Bounds on the energy as the distance changes

Example 1: CrSi⁻ at 2.21 Å (quartet), in 6-31G

CrSi⁻, with its nuclei 2.21 Å apart along z. We keep 11 electrons in 26 localized ROHF/6-31G orbitals of the quartet, and freeze 28 core electrons. They are 4 filled, 3 half filled, 3 empty valence and 16 outer. We vary the distance, and find the orbitals anew at each point.

At each point H is the Hamiltonian in those orbitals, defined by its integrals rounded to doubles, and E₀ is its lowest quartet energy, in this finite basis and not the continuum. Energies are in millihartree, measured from −1331.89282 hartree. Hartree–Fock means the solution that our iterations reach, which need not be the lowest. Bounds are proved, rounding errors included, and other numbers are only computed. The bounds are rounded outwards, and the windows between them come from the printed numbers. A solve can stop short of its optimum, usually by under 0.1 millihartree, so two solves of the same program can differ slightly.

A lower bound L comes from a semidefinite program that writes H − L as a sum of squares, plus terms that vanish at this electron number and spin. The P, Q and G conditions supply the squares O†O in which O is a sum of terms a_p a_q (P), of terms a†_p a†_q (Q), or of terms a†_p a_q and a constant (G). The T2′ condition supplies (C + u)†(C + u) + (C + v)(C + v)†, whose three-body parts cancel. Here C is a sum of cubic terms a†_p a_q a_r, and u and v are sums of single annihilators. The T1 condition supplies C†C + CC† with C a sum of terms a_p a_q a_r. We take the state with S_z = S, and call cubic terms doublet or quartet as they change S_z by ½ or 3/2. The quartet part of T2′ has no u or v, so it is plain T2. The dual program minimizes the energy over one- and two-electron density matrices that give the vanishing terms a zero mean and no allowed square a negative one. No real state need have these relaxed density matrices. A square's mean is a quadratic form in its coefficients, so each condition says that this form's matrix has no negative eigenvalue. To write it, we normal-order the terms with respect to Hartree–Fock, and count distinct products of spin-orbital operators as orthonormal.

In the tables of lower bounds, each row adds its own conditions to P, Q and G. T2′ there means its doublet part. Some rows restrict the index triples pqr of C, but not u and v. Occupied means filled or half filled in Hartree–Fock, and outer orbitals are the empty ones beyond the valence shells. Before the bound comes the lowest eigenvalue of the added matrix at the relaxed density matrices of P, Q and G (in the last row, of T1 and the T2 quartet at those of T2′), in thousandths. A negative eigenvalue is a violation, and any above −0.05 is shown as 0. The charge is the net charge of Si, from intrinsic atomic orbitals (built on a minimal ANO-RCC basis, with no 4p shell on Cr), with each outer orbital counted on its own atom.

Upper bounds come from selected-CI trial states of up to about a million determinants. For each state we try two or more choices of orbitals and starting point, suggested by a rough solve with the whole T2′ doublet, and keep the most promising. The number in brackets after each upper bound is the state's second-order perturbation correction, which estimates how far the bound is from the truth, unless the search has missed a lower state. Where a second-order correction has too many terms to sum, we estimate it from a random sample of them. After the rough solve, each solve starts near the trial state's density matrices or from an earlier solution, so a relaxed value that hardly affects the lower bound can stay too close to the trial state's.

To gauge the correlation, we look at some of the strongest pair excitations, which move both electrons of a filled orbital i to an empty one a. Each couples to Hartree–Fock by K = (ia|ia) and lies Δ above it, so mixing in that one alone changes the energy by Δ/2 − √(Δ²/4 + K²). We also test some standard approximations, for the same H, against the bounds, and round them towards the bounds. The Hartree–Fock and coupled-cluster equations have several solutions, and we give the ones that our iterations reach. Our Hartree–Fock solution need not be the lowest, and the approximations' errors depend on it. We seek an unrestricted Hartree–Fock solution from ten random starts, go on with the most promising, and give it wherever it converges to more than 0.1 below the restricted one. We discard a search that doesn't converge, even if it has already gone far lower.

At 1.95 Å.
Hartree–Fock gives 46.6. Our unrestricted search doesn't converge to a solution more than 0.1 lower here, so we discard it, however low it has gone.
Pair excitations: σ(Cr–Si) → σ*(Cr–Si) has K = 65 and Δ = 549, which give −7.6; s(Si) → σ*(Cr–Si) has K = 59 and Δ = 697, which give −5.0.
Approximations: MP2 −91.0, CCSD −176.2, CCSD(T) −201.8.
The trial state has the natural occupations …, 1.68, 1.68, 0.99, 0.99, 0.98, 0.31, 0.30, … and the charge −0.96, and gives E₀ ≤ −237.3 (−3.3).
conditions | T2′ triples | lowest eigenvalue | E₀ ≥ | window | relaxed charge
P, Q and G alone | 0 | – | −324.3 | 87.0 | −0.93
T1 | – | −61.5 | −313.6 | 76.3 | −0.92
T2 quartet | – | −59.4 | −316.7 | 79.4 | −0.93
T2′ with q and r occupied | 1274 | −45.8 | −313.4 | 76.1 | −0.94
T2′ in full | 17576 | −128.8 | −252.1 | 14.8 | −0.96
T2′, T1 and the T2 quartet | – | −22.5 | −251.4 | 14.1 | −0.96
Too high: MP2 by at least 146.3, CCSD by at least 61.1 and CCSD(T) by at least 35.5.

At 2.21 Å.
Hartree–Fock gives 0.0. Our unrestricted search doesn't converge to a solution more than 0.1 lower here, so we discard it, however low it has gone.
Pair excitations: σ(Cr–Si) → σ*(Cr–Si) has K = 63 and Δ = 522, which give −7.5; s(Si) → σ*(Cr–Si) has K = 63 and Δ = 665, which give −5.9.
Approximations: MP2 −119.9, CCSD −227.0, CCSD(T) −280.3.
The trial state has the natural occupations …, 1.56, 1.56, 0.99, 0.99, 0.97, 0.42, 0.42, … and the charge −0.96, and gives E₀ ≤ −276.3 (−4.1).
conditions | T2′ triples | lowest eigenvalue | E₀ ≥ | window | relaxed charge
P, Q and G alone | 0 | – | −370.0 | 93.7 | −0.95
T1 | – | −66.5 | −358.5 | 82.2 | −0.94
T2 quartet | – | −54.8 | −363.3 | 87.0 | −0.95
T2′ with q and r occupied | 1274 | −43.0 | −361.6 | 85.3 | −0.95
T2′ in full | 17576 | −140.5 | −298.7 | 22.4 | −0.97
T2′, T1 and the T2 quartet | – | −35.1 | −296.9 | 20.6 | −0.96
Too high: MP2 by at least 156.4 and CCSD by at least 49.3. Between the bounds or within 0.1 of them: CCSD(T).

At 2.60 Å.
Hartree–Fock gives −10.9. Our unrestricted search doesn't converge to a solution more than 0.1 lower here, so we discard it, however low it has gone.
Pair excitations: s(Si) → σ*(Cr–Si) has K = 70 and Δ = 632, which give −7.7; dz²(Cr) → outer dz²(Cr) has K = 130 and Δ = 2963, which give −5.7.
Approximations: MP2 −111.4. Our CCSD iterations don't converge.
The trial state has the natural occupations …, 1.37, 1.37, 0.99, 0.99, 0.94, 0.62, 0.62, … and the charge −0.86, and gives E₀ ≤ −278.7 (−3.2).
conditions | T2′ triples | lowest eigenvalue | E₀ ≥ | window | relaxed charge
P, Q and G alone | 0 | – | −376.9 | 98.2 | −0.91
T1 | – | −79.0 | −364.9 | 86.2 | −0.89
T2 quartet | – | −30.8 | −371.5 | 92.8 | −0.91
T2′ with q and r occupied | 1274 | −33.9 | −371.7 | 93.0 | −0.89
T2′ in full | 17576 | −151.6 | −310.8 | 32.1 | −0.89
T2′, T1 and the T2 quartet | – | −32.2 | −308.0 | 29.3 | −0.88
Too high: MP2 by at least 167.3.

At 3.05 Å.
Hartree–Fock gives −11.9. Our unrestricted search doesn't converge to a solution more than 0.1 lower here, so we discard it, however low it has gone.
Pair excitations: s(Si) → p′′(Si) has K = 79 and Δ = 592, which give −10.4; d(Cr) → d′′′(Cr) has K = 20 and Δ = 44, which give −7.7.
Approximations: MP2 −84.1. Our CCSD iterations don't converge.
The trial state has the natural occupations …, 1.12, 1.12, 0.99, 0.99, 0.93, 0.87, 0.87, … and the charge −0.86, and gives E₀ ≤ −264.9 (−1.6).
conditions | T2′ triples | lowest eigenvalue | E₀ ≥ | window | relaxed charge
P, Q and G alone | 0 | – | −362.1 | 97.2 | −0.83
T1 | – | −86.2 | −349.9 | 85.0 | −0.81
T2 quartet | – | −33.7 | −357.7 | 92.8 | −0.82
T2′ with q and r occupied | 1274 | −43.9 | −357.4 | 92.5 | −0.82
T2′ in full | 17576 | −151.0 | −302.9 | 38.0 | −0.82
T2′, T1 and the T2 quartet | – | −29.1 | −299.2 | 34.3 | −0.81
Too high: MP2 by at least 180.8.

At 3.65 Å.
Hartree–Fock gives −4.2. Our unrestricted search doesn't converge to a solution more than 0.1 lower here, so we discard it, however low it has gone.
Pair excitations: s(Si) → p′′(Si) has K = 81 and Δ = 586, which give −11.0; s(Cr) → outer px(Cr) has K = 56 and Δ = 377, which give −8.1.
Approximations: MP2 −73.5. Our CCSD iterations don't converge.
The trial state has the natural occupations …, 1.09, 1.03, 1.02, 1.00, 0.97, 0.95, 0.90, … and the charge −0.97, and gives E₀ ≤ −248.6 (−1.2).
conditions | T2′ triples | lowest eigenvalue | E₀ ≥ | window | relaxed charge
P, Q and G alone | 0 | – | −342.2 | 93.6 | −0.76
T1 | – | −87.8 | −330.5 | 81.9 | −0.75
T2 quartet | – | −32.4 | −338.7 | 90.1 | −0.75
T2′ with q and r occupied | 1274 | −37.6 | −338.2 | 89.6 | −0.75
T2′ in full | 17576 | −142.6 | −290.6 | 42.0 | −0.74
T2′, T1 and the T2 quartet | – | −29.4 | −286.1 | 37.5 | −0.75
Too high: MP2 by at least 175.1.

At 4.40 Å.
Hartree–Fock gives 7.3. Our unrestricted search doesn't converge to a solution more than 0.1 lower here, so we discard it, however low it has gone.
Pair excitations: s(Si) → p′′(Si) has K = 81 and Δ = 584, which give −11.0; s(Cr) → outer py(Cr) has K = 58 and Δ = 365, which give −9.0.
Approximations: MP2 −61.4. Our CCSD iterations don't converge.
The trial state has the natural occupations …, 1.03, 1.01, 1.00, 0.99, 0.99, 0.98, 0.96, … and the charge −0.98, and gives E₀ ≤ −239.6 (−0.46).
conditions | T2′ triples | lowest eigenvalue | E₀ ≥ | window | relaxed charge
P, Q and G alone | 0 | – | −328.3 | 88.7 | −0.69
T1 | – | −86.9 | −317.1 | 77.5 | −0.68
T2 quartet | – | −33.3 | −325.6 | 86.0 | −0.68
T2′ with q and r occupied | 1274 | −33.9 | −324.7 | 85.1 | −0.69
T2′ in full | 17576 | −125.7 | −283.9 | 44.3 | −0.66
T2′, T1 and the T2 quartet | – | −29.6 | −278.8 | 39.2 | −0.67
Too high: MP2 by at least 178.2.

At 5.40 Å.
Hartree–Fock gives 18.0. Our unrestricted search doesn't converge to a solution more than 0.1 lower here, so we discard it, however low it has gone.
Pair excitations: s(Si) → p′(Si) has K = 81 and Δ = 583, which give −11.0; s(Cr) → outer py(Cr) has K = 59 and Δ = 356, which give −9.5.
Approximations: MP2 −50.5. Our CCSD iterations don't converge.
The trial state has the natural occupations …, 1.00, 1.00, 1.00, 0.99, 0.99, 0.99, 0.99, … and the charge −0.99, and gives E₀ ≤ −232.3 (−0.20).
conditions | T2′ triples | lowest eigenvalue | E₀ ≥ | window | relaxed charge
P, Q and G alone | 0 | – | −322.9 | 90.6 | −0.64
T1 | – | −84.5 | −312.0 | 79.7 | −0.63
T2 quartet | – | −29.1 | −320.7 | 88.4 | −0.63
T2′ with q and r occupied | 1274 | −31.3 | −319.4 | 87.1 | −0.64
T2′ in full | 17576 | −106.2 | −283.4 | 51.1 | −0.62
T2′, T1 and the T2 quartet | – | −29.1 | −278.1 | 45.8 | −0.62
Too high: MP2 by at least 181.8.

The best bounds put the energy relative to 2.21 Å in these intervals.
point | at least | at most
1.95 Å | 24.9 | 59.6
2.60 Å | −31.7 | 18.2
3.05 Å | −22.9 | 32.0
3.65 Å | −9.8 | 48.3
4.40 Å | −2.5 | 57.3
5.40 Å | −1.8 | 64.6
They prove that the lowest of these points is 2.21 Å, 2.60 Å, 3.05 Å, 3.65 Å or 4.40 Å, but don't decide which.

Example 2: MgC at 2.00 Å (triplet), in 6-31G

The definitions and methods carry over from above, with every symbol now referring to this example.

MgC, with its nuclei 2.00 Å apart along z. We keep 6 electrons in 16 localized ROHF/6-31G orbitals of the triplet, and freeze 12 core electrons. They are 2 filled, 2 half filled, 4 empty valence and 8 outer. We vary the distance, and find the orbitals anew at each point.

At each point H is the Hamiltonian in those orbitals, defined by its integrals rounded to doubles, and E₀ is its lowest triplet energy, in this finite basis and not the continuum. Energies are in millihartree, measured from −237.25039 hartree.

In the tables of lower bounds, each row adds its own conditions to P, Q and G. Before the bound comes the lowest eigenvalue of the added matrix at the relaxed density matrices of P, Q and G, in thousandths. The charge is the net charge of C, from intrinsic atomic orbitals (built on a minimal ANO-RCC basis, with the valence p shell on Mg), with each outer orbital counted on its own atom.

Our Hartree–Fock solution need not be the lowest, and the approximations' errors depend on it. A leading U means that the method starts from unrestricted Hartree–Fock. Such a method mixes spins, so it may describe a lower state of another spin.

At 1.76 Å.
Hartree–Fock gives 41.2, and unrestricted −36.5 with ⟨S²⟩ = 2.93.
Pair excitations: σ′(Mg–C) → σ*′(Mg–C) has K = 115 and Δ = 240, which give −46.2; σ(Mg–C) → σ*′(Mg–C) has K = 66 and Δ = 955, which give −4.5.
Approximations: MP2 −41.3, CCSD −83.5, CCSD(T) −87.7, UMP2 −70.6, UCCSD −85.8, UCCSD(T) −87.4.
The trial state has the natural occupations 1.97, 1.53, 0.99, 0.99, 0.45, 0.02, … and the charge −0.26, and gives E₀ ≤ −89.3 (−0.01).
conditions | T2′ triples | lowest eigenvalue | E₀ ≥ | window | relaxed charge
P, Q and G alone | 0 | – | −105.3 | 16.0 | −0.23
T1 | – | −7.6 | −102.9 | 13.6 | −0.23
T2 quartet | – | −8.1 | −100.6 | 11.3 | −0.24
T2′ with q and r occupied | 256 | −5.4 | −103.7 | 14.4 | −0.23
T2′ with q or r occupied | 1792 | −17.7 | −93.0 | 3.7 | −0.25
T2′ in full | 4096 | −26.2 | −90.3 | 1.0 | −0.26
Too high: MP2 by at least 48.0, CCSD by at least 5.8, CCSD(T) by at least 1.6, UMP2 by at least 18.7, UCCSD by at least 3.5 and UCCSD(T) by at least 1.9.

At 2.00 Å.
Hartree–Fock gives 0.0, and unrestricted −66.3 with ⟨S²⟩ = 2.91.
Pair excitations: σ′(Mg–C) → σ*′(Mg–C) has K = 101 and Δ = 325, which give −28.8; σ(Mg–C) → σ*′(Mg–C) has K = 77 and Δ = 889, which give −6.6.
Approximations: MP2 −74.0, CCSD −116.5, CCSD(T) −120.9, UMP2 −102.1, UCCSD −118.4, UCCSD(T) −120.4.
The trial state has the natural occupations 1.97, 1.56, 0.99, 0.99, 0.41, 0.02, … and the charge −0.24, and gives E₀ ≤ −122.6 (−0.01).
conditions | T2′ triples | lowest eigenvalue | E₀ ≥ | window | relaxed charge
P, Q and G alone | 0 | – | −139.7 | 17.1 | −0.20
T1 | – | −8.2 | −137.2 | 14.6 | −0.20
T2 quartet | – | −9.1 | −134.7 | 12.1 | −0.21
T2′ with q and r occupied | 256 | −5.7 | −138.1 | 15.5 | −0.20
T2′ with q or r occupied | 1792 | −20.4 | −126.9 | 4.3 | −0.22
T2′ in full | 4096 | −29.2 | −123.7 | 1.1 | −0.24
Too high: MP2 by at least 48.6, CCSD by at least 6.1, CCSD(T) by at least 1.7, UMP2 by at least 20.5, UCCSD by at least 4.2 and UCCSD(T) by at least 2.2.

At 2.35 Å.
Hartree–Fock gives −17.2, and unrestricted −59.4 with ⟨S²⟩ = 2.86.
Pair excitations: s(C) → σ*(Mg–C) has K = 101 and Δ = 829, which give −12.1; σ(Mg–C) → px(Mg) has K = 47 and Δ = 365, which give −6.0.
Approximations: MP2 −77.7, CCSD −116.5, CCSD(T) −120.4, UMP2 −97.7, UCCSD −117.1, UCCSD(T) −119.7.
The trial state has the natural occupations 1.96, 1.64, 0.98, 0.98, 0.33, 0.03, … and the charge −0.21, and gives E₀ ≤ −122.3 (−0.01).
conditions | T2′ triples | lowest eigenvalue | E₀ ≥ | window | relaxed charge
P, Q and G alone | 0 | – | −141.4 | 19.1 | −0.16
T1 | – | −11.4 | −138.1 | 15.8 | −0.17
T2 quartet | – | −11.7 | −135.7 | 13.4 | −0.17
T2′ with q and r occupied | 256 | −7.7 | −139.5 | 17.2 | −0.17
T2′ with q or r occupied | 1792 | −24.9 | −127.5 | 5.2 | −0.19
T2′ in full | 4096 | −35.7 | −123.6 | 1.3 | −0.20
Too high: MP2 by at least 44.6, CCSD by at least 5.8, CCSD(T) by at least 1.9, UMP2 by at least 24.6, UCCSD by at least 5.2 and UCCSD(T) by at least 2.6.

At 2.85 Å.
Hartree–Fock gives −21.0, and unrestricted −32.1 with ⟨S²⟩ = 2.56.
Pair excitations: s(C) → pz(C) has K = 113 and Δ = 800, which give −15.7; s(Mg) → px(Mg) has K = 52 and Δ = 312, which give −8.4.
Approximations: MP2 −70.2, CCSD −100.9, CCSD(T) −102.8, UMP2 −72.9, UCCSD −100.3, UCCSD(T) −102.4.
The trial state has the natural occupations 1.95, 1.77, 0.99, 0.99, 0.17, 0.04, … and the charge −0.11, and gives E₀ ≤ −104.0 (−0.01).
conditions | T2′ triples | lowest eigenvalue | E₀ ≥ | window | relaxed charge
P, Q and G alone | 0 | – | −122.9 | 18.9 | −0.10
T1 | – | −15.4 | −119.1 | 15.1 | −0.09
T2 quartet | – | −17.9 | −117.1 | 13.1 | −0.10
T2′ with q and r occupied | 256 | −10.0 | −120.9 | 16.9 | −0.10
T2′ with q or r occupied | 1792 | −23.9 | −109.9 | 5.9 | −0.11
T2′ in full | 4096 | −37.9 | −105.3 | 1.3 | −0.11
Too high: MP2 by at least 33.8, CCSD by at least 3.1, CCSD(T) by at least 1.2, UMP2 by at least 31.1, UCCSD by at least 3.7 and UCCSD(T) by at least 1.6.

At 3.40 Å.
Hartree–Fock gives −21.6, and unrestricted −23.7 with ⟨S²⟩ = 2.12.
Pair excitations: s(C) → pz(C) has K = 117 and Δ = 779, which give −17.2; s(Mg) → py(Mg) has K = 55 and Δ = 289, which give −10.1.
Approximations: MP2 −66.2, CCSD −94.4, CCSD(T) −95.1, UMP2 −65.7, UCCSD −94.3, UCCSD(T) −95.1.
The trial state has the natural occupations 1.95, 1.84, 0.99, 0.99, 0.07, 0.05, … and the charge −0.02, and gives E₀ ≤ −95.4 (0.00).
conditions | T2′ triples | lowest eigenvalue | E₀ ≥ | window | relaxed charge
P, Q and G alone | 0 | – | −110.3 | 14.9 | −0.05
T1 | – | −16.4 | −106.8 | 11.4 | −0.03
T2 quartet | – | −15.7 | −105.3 | 9.9 | −0.03
T2′ with q and r occupied | 256 | −8.4 | −108.9 | 13.5 | −0.04
T2′ with q or r occupied | 1792 | −23.7 | −99.8 | 4.4 | −0.04
T2′ in full | 4096 | −34.3 | −96.2 | 0.8 | −0.03
Too high: MP2 by at least 29.2, CCSD by at least 1.0, CCSD(T) by at least 0.3, UMP2 by at least 29.7, UCCSD by at least 1.1 and UCCSD(T) by at least 0.3.

At 4.15 Å.
Hartree–Fock gives −21.8, and unrestricted −22.9 with ⟨S²⟩ = 2.01.
Pair excitations: s(C) → pz(C) has K = 119 and Δ = 765, which give −18.1; s(Mg) → px(Mg) has K = 56 and Δ = 280, which give −10.8.
Approximations: MP2 −64.7, CCSD −92.8, CCSD(T) −93.2, UMP2 −65.0, UCCSD −92.8, UCCSD(T) −93.2.
The trial state has the natural occupations 1.95, 1.85, 1.00, 1.00, 0.05, 0.05, … and the charge 0.00, and gives E₀ ≤ −93.3 (0.00).
conditions | T2′ triples | lowest eigenvalue | E₀ ≥ | window | relaxed charge
P, Q and G alone | 0 | – | −104.4 | 11.1 | −0.03
T1 | – | −11.8 | −101.6 | 8.3 | −0.02
T2 quartet | – | −10.6 | −100.7 | 7.4 | −0.02
T2′ with q and r occupied | 256 | −6.1 | −103.6 | 10.3 | −0.03
T2′ with q or r occupied | 1792 | −18.6 | −96.4 | 3.1 | −0.02
T2′ in full | 4096 | −28.6 | −93.9 | 0.6 | −0.01
Too high: MP2 by at least 28.6, CCSD by at least 0.5, CCSD(T) by at least 0.1, UMP2 by at least 28.3, UCCSD by at least 0.5 and UCCSD(T) by at least 0.1.

At 5.10 Å.
Hartree–Fock gives −21.8, and unrestricted −22.8 with ⟨S²⟩ = 2.00.
Pair excitations: s(C) → pz(C) has K = 119 and Δ = 760, which give −18.2; s(Mg) → pz(Mg) has K = 56 and Δ = 278, which give −10.9.
Approximations: MP2 −64.2, CCSD −92.3, CCSD(T) −92.7, UMP2 −64.5, UCCSD −92.3, UCCSD(T) −92.7.
The trial state has the natural occupations 1.95, 1.85, 1.00, 1.00, 0.05, 0.05, … and the charge 0.00, and gives E₀ ≤ −92.7 (0.00).
conditions | T2′ triples | lowest eigenvalue | E₀ ≥ | window | relaxed charge
P, Q and G alone | 0 | – | −101.9 | 9.2 | −0.03
T1 | – | −8.1 | −99.4 | 6.7 | −0.02
T2 quartet | – | −9.1 | −98.9 | 6.2 | −0.02
T2′ with q and r occupied | 256 | −5.7 | −101.3 | 8.6 | −0.03
T2′ with q or r occupied | 1792 | −14.4 | −95.2 | 2.5 | −0.02
T2′ in full | 4096 | −25.9 | −93.3 | 0.6 | 0.00
Too high: MP2 by at least 28.5, CCSD by at least 0.4, UMP2 by at least 28.2 and UCCSD by at least 0.4. Between the bounds or within 0.1 of them: CCSD(T) and UCCSD(T).

The best bounds put the energy relative to 2.00 Å in these intervals.
point | at least | at most
1.76 Å | 32.3 | 34.4
2.35 Å | −1.0 | 1.4
2.85 Å | 17.3 | 19.7
3.40 Å | 26.4 | 28.3
4.15 Å | 28.7 | 30.4
5.10 Å | 29.3 | 31.0
They prove that the lowest of these points is 2.00 Å or 2.35 Å, but don't decide which.

Example 3: BeF at 1.40 Å (doublet), in 6-31G

The definitions and methods carry over from above, with every symbol now referring to this example.

BeF, with its nuclei 1.40 Å apart along z. We keep 9 electrons in 16 localized ROHF/6-31G orbitals of the doublet, and freeze 4 core electrons. They are 4 filled, 1 half filled, 3 empty valence and 8 outer. We vary the distance, and find the orbitals anew at each point.

At each point H is the Hamiltonian in those orbitals, defined by its integrals rounded to doubles, and E₀ is its lowest doublet energy, in this finite basis and not the continuum. Energies are in millihartree, measured from −114.08742 hartree.

In the tables of lower bounds, each row adds its own conditions to P, Q and G. Before the bound comes the lowest eigenvalue of the added matrix at the relaxed density matrices of P, Q and G (in the last row, of T1 and the T2 quartet at those of T2′), in thousandths. The charge is the net charge of F, from intrinsic atomic orbitals (built on a minimal ANO-RCC basis, with the valence p shell on Be), with each outer orbital counted on its own atom.

Our Hartree–Fock solution need not be the lowest, and the approximations' errors depend on it. A leading U means that the method starts from unrestricted Hartree–Fock. Such a method mixes spins, so it may describe a lower state of another spin.

At 1.23 Å.
Hartree–Fock gives 28.9, and unrestricted 28.5 with ⟨S²⟩ = 0.75.
Pair excitations: px(F) → outer px(F) has K = 153 and Δ = 3428, which give −6.8; sp(F) → outer pz(F) has K = 147 and Δ = 4106, which give −5.3.
Approximations: MP2 −108.4, CCSD −108.5, CCSD(T) −110.6, UMP2 −108.7, UCCSD −108.5, UCCSD(T) −110.6.
The trial state has the natural occupations …, 1.97, 1.97, 1.00, 0.02, 0.02, … and the charge −0.32, and gives E₀ ≤ −111.0 (0.00).
conditions | T2′ triples | lowest eigenvalue | E₀ ≥ | window | relaxed charge
P, Q and G alone | 0 | – | −124.7 | 13.7 | −0.30
T2 quartet | – | −4.4 | −119.8 | 8.8 | −0.30
T2′ with at least one index occupied | 2765 | −8.1 | −111.8 | 0.8 | −0.31
T2′ with no outer index | 512 | −3.3 | −124.3 | 13.3 | −0.30
T2′ in full | 4096 | −8.3 | −111.4 | 0.4 | −0.31
T2′, T1 and the T2 quartet | – | 0 | −111.4 | 0.4 | −0.31
Too high: MP2 by at least 2.6, CCSD by at least 2.5, CCSD(T) by at least 0.4, UMP2 by at least 2.3, UCCSD by at least 2.5 and UCCSD(T) by at least 0.4.

At 1.40 Å.
Hartree–Fock gives 0.0, and unrestricted −0.3 with ⟨S²⟩ = 0.75.
Pair excitations: px(F) → outer px(F) has K = 161 and Δ = 3341, which give −7.7; sp(F) → outer pz(F) has K = 132 and Δ = 4202, which give −4.1.
Approximations: MP2 −140.6, CCSD −140.6, CCSD(T) −142.9, UMP2 −140.9, UCCSD −140.5, UCCSD(T) −142.9.
The trial state has the natural occupations …, 1.97, 1.97, 1.00, 0.02, 0.02, … and the charge −0.37, and gives E₀ ≤ −143.4 (0.00).
conditions | T2′ triples | lowest eigenvalue | E₀ ≥ | window | relaxed charge
P, Q and G alone | 0 | – | −157.9 | 14.5 | −0.34
T2 quartet | – | −4.5 | −152.9 | 9.5 | −0.35
T2′ with at least one index occupied | 2765 | −8.6 | −144.3 | 0.9 | −0.36
T2′ with no outer index | 512 | −3.9 | −157.4 | 14.0 | −0.35
T2′ in full | 4096 | −8.9 | −143.9 | 0.5 | −0.36
T2′, T1 and the T2 quartet | – | 0 | −143.9 | 0.5 | −0.36
Too high: MP2 by at least 2.8, CCSD by at least 2.8, CCSD(T) by at least 0.5, UMP2 by at least 2.5, UCCSD by at least 2.9 and UCCSD(T) by at least 0.5.

At 1.60 Å.
Hartree–Fock gives 16.8, and unrestricted 16.6 with ⟨S²⟩ = 0.75.
Pair excitations: py(F) → outer py(F) has K = 168 and Δ = 3265, which give −8.6; σ(Be–F) → σ*(Be–F) has K = 98 and Δ = 2415, which give −4.0.
Approximations: MP2 −126.7, CCSD −126.7, CCSD(T) −129.4, UMP2 −127.0, UCCSD −126.6, UCCSD(T) −129.4.
The trial state has the natural occupations …, 1.97, 1.97, 1.00, 0.03, 0.02, … and the charge −0.41, and gives E₀ ≤ −130.0 (0.00).
conditions | T2′ triples | lowest eigenvalue | E₀ ≥ | window | relaxed charge
P, Q and G alone | 0 | – | −145.5 | 15.5 | −0.38
T2 quartet | – | −4.6 | −140.3 | 10.3 | −0.39
T2′ with at least one index occupied | 2765 | −10.1 | −131.0 | 1.0 | −0.41
T2′ with no outer index | 512 | −4.8 | −145.0 | 15.0 | −0.39
T2′ in full | 4096 | −10.3 | −130.6 | 0.6 | −0.41
T2′, T1 and the T2 quartet | – | 0 | −130.6 | 0.6 | −0.41
Too high: MP2 by at least 3.3, CCSD by at least 3.3, CCSD(T) by at least 0.6, UMP2 by at least 3.0, UCCSD by at least 3.4 and UCCSD(T) by at least 0.6.

At 1.90 Å.
Hartree–Fock gives 71.8, and unrestricted 71.5 with ⟨S²⟩ = 0.75.
Pair excitations: py(F) → outer py(F) has K = 175 and Δ = 3195, which give −9.6; σ(Be–F) → σ*(Be–F) has K = 106 and Δ = 1687, which give −6.6.
Approximations: MP2 −75.1, CCSD −75.3, CCSD(T) −78.9, UMP2 −75.3, UCCSD −75.3, UCCSD(T) −78.8.
The trial state has the natural occupations …, 1.97, 1.95, 1.00, 0.04, 0.03, … and the charge −0.44, and gives E₀ ≤ −79.7 (0.00).
conditions | T2′ triples | lowest eigenvalue | E₀ ≥ | window | relaxed charge
P, Q and G alone | 0 | – | −97.0 | 17.3 | −0.41
T2 quartet | – | −4.7 | −91.2 | 11.5 | −0.41
T2′ with at least one index occupied | 2765 | −12.4 | −80.9 | 1.2 | −0.44
T2′ with no outer index | 512 | −6.1 | −96.0 | 16.3 | −0.41
T2′ in full | 4096 | −12.8 | −80.4 | 0.7 | −0.44
T2′, T1 and the T2 quartet | – | −0.1 | −80.4 | 0.7 | −0.44
Too high: MP2 by at least 4.6, CCSD by at least 4.4, CCSD(T) by at least 0.8, UMP2 by at least 4.4, UCCSD by at least 4.4 and UCCSD(T) by at least 0.9.

At 2.30 Å.
Hartree–Fock gives 144.4, and unrestricted 138.1 with ⟨S²⟩ = 0.97.
Pair excitations: px(F) → outer px(F) has K = 180 and Δ = 3147, which give −10.3; σ(Be–F) → σ*(Be–F) has K = 103 and Δ = 1115, which give −9.4.
Approximations: MP2 −6.1, CCSD −8.8, CCSD(T) −14.4, UMP2 9.8, UCCSD −11.4, UCCSD(T) −13.7.
The trial state has the natural occupations …, 1.97, 1.90, 1.00, 0.07, 0.03, … and the charge −0.40, and gives E₀ ≤ −15.7 (−0.01).
conditions | T2′ triples | lowest eigenvalue | E₀ ≥ | window | relaxed charge
P, Q and G alone | 0 | – | −35.4 | 19.7 | −0.36
T2 quartet | – | −7.2 | −28.7 | 13.0 | −0.37
T2′ with at least one index occupied | 2765 | −14.2 | −17.2 | 1.5 | −0.39
T2′ with no outer index | 512 | −9.2 | −33.9 | 18.2 | −0.37
T2′ in full | 4096 | −14.8 | −16.6 | 0.9 | −0.40
T2′, T1 and the T2 quartet | – | −0.3 | −16.5 | 0.8 | −0.40
Too high: MP2 by at least 9.6, CCSD by at least 6.9, CCSD(T) by at least 1.3, UMP2 by at least 25.5, UCCSD by at least 4.3 and UCCSD(T) by at least 2.0.

At 2.75 Å.
Hartree–Fock gives 206.4, and unrestricted 155.3 with ⟨S²⟩ = 1.03.
Pair excitations: px(F) → outer px(F) has K = 183 and Δ = 3123, which give −10.7; σ(Be–F) → σ*(Be–F) has K = 88 and Δ = 836, which give −9.2.
Approximations: MP2 51.1, CCSD 30.9, CCSD(T) 18.2, UMP2 53.9, UCCSD 22.6, UCCSD(T) 21.5.
The trial state has the natural occupations …, 1.98, 1.81, 0.99, 0.09, 0.05, … and the charge −0.13, and gives E₀ ≤ 21.2 (0.00).
conditions | T2′ triples | lowest eigenvalue | E₀ ≥ | window | relaxed charge
P, Q and G alone | 0 | – | −0.9 | 22.1 | −0.13
T2 quartet | – | −10.0 | 7.0 | 14.2 | −0.11
T2′ with at least one index occupied | 2765 | −13.2 | 18.8 | 2.4 | −0.14
T2′ with no outer index | 512 | −9.3 | 0.6 | 20.6 | −0.12
T2′ in full | 4096 | −14.1 | 19.6 | 1.6 | −0.14
T2′, T1 and the T2 quartet | – | −2.6 | 20.5 | 0.7 | −0.13
Too low: CCSD(T) by at least 2.3. Too high: MP2 by at least 29.9, CCSD by at least 9.7, UMP2 by at least 32.7, UCCSD by at least 1.4 and UCCSD(T) by at least 0.3.

The best bounds put the energy relative to 1.40 Å in these intervals.
point | at least | at most
1.23 Å | 32.0 | 32.9
1.60 Å | 12.8 | 13.9
1.90 Å | 63.0 | 64.2
2.30 Å | 126.9 | 128.2
2.75 Å | 163.9 | 165.1
They prove that 1.40 Å is the lowest of these points.

We also try 3.35 Å, but leave it out because a calculation for a lower bound doesn't converge there.